A pentagon in the magnetic field B = 1

The vertices are (0, 0), (4, 0), (6, 1), (3, 4) and (0, 2). Bound the lowest eigenvalue λ₁ of the continuum (−i∇ − A)², with curl A = B and hard walls.

Bounds, including that on |A|, are rounded outwards (lower ones down, upper ones up). Percentages come from the printed bounds.

The flux is 1×15.5/2π = 2.47 quanta. Take A = B(0.1x − 0.6y + 0.7, 0.4x − 0.1y − 1.1).

corner | A/B | squared
(0, 0) | (0.7, −1.1) | 1.7
(4, 0) | (1.1, 0.5) | 1.46
(6, 1) | (0.7, 1.2) | 1.93
(3, 4) | (−1.4, −0.3) | 2.05
(0, 2) | (−0.5, −1.3) | 1.94

So |A| ≤ 1.44B, and by the triangle inequality no √λₙ moves faster than 1.44 per unit of B. If the bound so carried for level n exceeds Ritz value n − 1, Lehmann–Goerisch restores tight lower bounds below n. Each step thus spends at least one level. At B = 0, where Lehmann–Goerisch starts the chain from Liu's bound on a higher level, 1.3786 ≤ λ₁ ≤ 1.3787. Each row carries one bound to the next field, checks it against the Ritz value below it, and encloses λ₁ there.

at the old B | new B | carried bound | Ritz | λ₁
λ₁₅ ≥ 15.98 | 0.12 | (√15.98 − 0.1728)² ≥ 14.62 | λ₁₄ ≤ 14.47 | 1.381 to 1.382
λ₁₄ ≥ 14.40 | 0.19 | (√14.40 − 0.1008)² ≥ 13.64 | λ₁₃ ≤ 13.55 | 1.386 to 1.387
λ₁₃ ≥ 13.44 | 0.25 | (√13.44 − 0.0864)² ≥ 12.81 | λ₁₂ ≤ 12.69 | 1.392 to 1.393
λ₁₂ ≥ 12.64 | 0.27 | (√12.64 − 0.0288)² ≥ 12.43 | λ₁₁ ≤ 12.35 | 1.395 to 1.396
λ₁₁ ≥ 12.26 | 0.42 | (√12.26 − 0.216)² ≥ 10.79 | λ₁₀ ≤ 10.71 | 1.418 to 1.419
λ₁₀ ≥ 10.67 | 0.47 | (√10.67 − 0.072)² ≥ 10.20 | λ₉ ≤ 10.12 | 1.428 to 1.429
λ₉ ≥ 10.07 | 0.59 | (√10.07 − 0.1728)² ≥ 9.003 | λ₈ ≤ 8.965 | 1.457 to 1.458
λ₈ ≥ 8.929 | 0.72 | (√8.929 − 0.1872)² ≥ 7.845 | λ₇ ≤ 7.783 | 1.495 to 1.496
λ₇ ≥ 7.767 | 0.77 | (√7.767 − 0.072)² ≥ 7.370 | λ₆ ≤ 7.298 | 1.512 to 1.513
λ₆ ≥ 7.282 | 0.97 | (√7.282 − 0.288)² ≥ 5.810 | λ₅ ≤ 5.776 | 1.588 to 1.589
λ₅ ≥ 5.759 | 1 | (√5.759 − 0.0432)² ≥ 5.553 | λ₄ ≤ 5.090 | 1.60164 to 1.60167

After 11 steps with 536 quintic functions (1.9 s), 1.60164 ≤ λ₁ ≤ 1.60167, a width of 0.013% of the magnetic shift, which is about 1.60167 − 1.3786 = 0.22307. Also 2.626 ≤ λ₂ ≤ 2.627 and 3.904 ≤ λ₃ ≤ 3.905. The Landau bound λ₁ ≥ B reaches 62% of λ₁, and the diamagnetic bound, which is the field-free 1.3786, reaches 86%. Uncertified, the field-free state has the position covariance C ≈ [0.684, 0.024; 0.024, 0.369], so its shift B² det C/tr C ≈ 0.239 in the best linear gauge is 1.07 times the true one.